A moment hierarchy for spins 1 on a polyhedron of 20 triangles and 1 quadrilateral

All 13 sites have spin s = 1. H = Σ J Sᵢ·Sⱼ over 32 bonds:
J = 1 on the path 1–2–…–13, 1–3, 1–8, 1–9, 2–6, 2–7, 2–8, 3–5, 3–9, 4–9, 4–11, 5–11, 5–13, 6–12, 6–13, 7–12, 8–10, 8–12, 9–11, 10–12, 11–13
It has 1,594,323 states and 8 site symmetries. Enclose its ground-state energy E₀.

Bounds are rounded outwards (lower ones down, upper ones up). Gaps and percentages come from the printed bounds.

Luttinger–Tisza. As a matrix, J + diag(μ) ⪰ 0 for μ = 1.66 on {1,4,7,13}, 2.9 on {2,3,5,6}, 3.13 on {8,9,11,12} and 2.11 on {10}. Then H + ½Σ μSᵢ² is a sum of squares, and E₀ ≥ −½Σ μ s(s+1) = −½(4×1.66×2 + 4×2.9×2 + 4×3.13×2 + 2.11×2) ≥ −32.870. With s² instead, unentangled states have ⟨H⟩ ≥ −16.435.

Or split H into solvable pieces and their symmetry images, and add up the minima. S(A) sums the spins on the sites A:
  0.5 S(2,5)·S(3,6) ≥ −0.5×2×(2 + 1) = −3
  0.25 S(1,2,3)² ≥ 0; likewise S(2,6,7)², S(3,4,5)² and S(5,6,13)²
  0.25 S(1,2,8)² ≥ 0 [8 images]
  0.25 S(1,8,9)² ≥ 0; likewise S(4,9,11)², S(7,8,12)² and S(11,12,13)²
  0.25 S(8,9,10)² ≥ 0; likewise S(8,10,12)², S(9,10,11)² and S(10,11,12)²
Pairs in several pieces get their full J: 2×0.5 = 1 on 1–2, 1–8, 2–3, 2–8, 8–9, 8–10 (and pairs equivalent by symmetry). Subtract the squares' s(s+1) terms, 15×2 = 30. So E₀ ≥ −3 − 30 = −33. Luttinger–Tisza's optimum would make 0.5 S(2,5)·S(3,6) ≈ −3.27, below its minimum.

From above, couple spins of sizes a and b to c (a ⊗ b → c), step by step. In a coupled state Sᵢ acts as gᵢS(A) (projection theorem), with g = 1 at first. Joining A to B adds the energy K times the product S(A)·S(B), where K = Σ J gᵢgⱼ over the bonds between them:
  Align S(1,4,7,10,13) to 5: g = 1/5.
  Align S(2,5,9,12) to 4: g = 1/4.
  Align S(3,6,8,11) to 4: g = 1/4.
  S(2,5,9,12) with S(3,6,8,11), 4 ⊗ 4 → 4: product (20 − 20 − 20)/2 = −10, K = 12×1×(1/4)×(1/4) = 0.75, energy −7.5; g scales by 1/2 and 1/2.
  S(1,4,7,10,13) with S(2,3,5,6,8,9,11,12), 5 ⊗ 4 → 1: product (2 − 30 − 20)/2 = −24, K = 20×1×(1/8)×(1/5) = 0.5, energy −12.
So E₀ ≤ −7.5 − 12 = −19.5, with S = 1.

Matrix-product states of spin 1 keeping 10, 30, 100 and 300 multiplets (4 s) certify E₀ ≤ −20.579, −21.258, −21.374 and −21.378. From below, minimize ⟨H⟩ over moments that obey ⟨O†O⟩ ≥ 0 for O in a growing span of operators, and two commutator conditions that any ground state meets. Quadratics are Sᵢ·Sⱼ, Sᵢ×Sⱼ and the symmetric traceless tensors SᵢᵃSⱼᵇ (also with i = j). Gaps are relative to the best trial energy, −21.378:
  the identity and the 13 spins, which is Luttinger–Tisza with the best μ (16 moments, <0.1 s): E₀ ≥ −32.786, gap 53%
  + quadratics on the 32 bonds (239 moments, 0.2 s): E₀ ≥ −23.030, gap 7.7%
  + quadratics on 72 pairs within distance 2 (461 moments, 0.6 s): E₀ ≥ −22.157, gap 3.6%
  + quadratics on all 78 pairs (461 moments, 0.6 s): E₀ ≥ −22.097, gap 3.4%
  + ⟨[H, Sᵢ·Sⱼ×Sₖ]⟩ = 0 (461 moments, 0.5 s): E₀ ≥ −22.061, gap 3.2%
  + ⟨[O†, [H, O]]⟩ ≥ 0 (461 moments, 2 s): E₀ ≥ −21.981, gap 2.8%
So −1.6909 ≤ E₀/13 ≤ −1.6444. Entanglement gains at least −16.435 + 21.378 = 4.943, and the enclosure's width, 0.603, is 12% of that.

The quadratics gain 10.689 in reaching −22.097. That bound falls to −23.118 (10% of the gain lost) without Sᵢ·Sⱼ, falls to −27.419 (50% of the gain lost) without Sᵢ×Sⱼ and falls to −22.111 (under 1% of the gain lost) without the tensors.

Uncertified mean ⟨Sᵢ·Sⱼ⟩ in the last relaxation (trial state in brackets), for 38 of the 78 pairs:
  distance 1: −0.533 (−0.527) on 8 pairs like 1–2, −0.801 (−0.816) on 8 pairs like 1–8, −0.990 (−0.932) on 4 pairs like 2–3, −0.657 (−0.623) on 4 pairs like 2–8, −0.418 (−0.324) on 4 pairs like 8–9, −0.761 (−0.780) on 4 pairs like 8–10
  distance 2: 0.839 (0.836) on 4 pairs like 1–4
  distance 3: 0.634 (0.698) on 2 pairs like 1–13
The pieces' gap of 54% arises as the trial state's unrounded correlations give 0.5 S(2,5)·S(3,6) ≈ −1.9 against −3, 0.25 S(1,2,3)² ≈ 0.51 against 0, 0.25 S(1,2,8)² ≈ 0.52 against 0, 0.25 S(1,8,9)² ≈ 0.52 against 0 and 0.25 S(8,9,10)² ≈ 0.56 against 0.

With ⟨H⟩ at most the trial energy, quadratics and commutators certify that in any ground state ⟨Sᵢ·Sⱼ⟩, averaged over the 4 pairs like 8–9, is in [−0.954, 0.24], which leaves its sign open. Likewise S(S+1) ≤ 8.6, so the total spin is at most 2.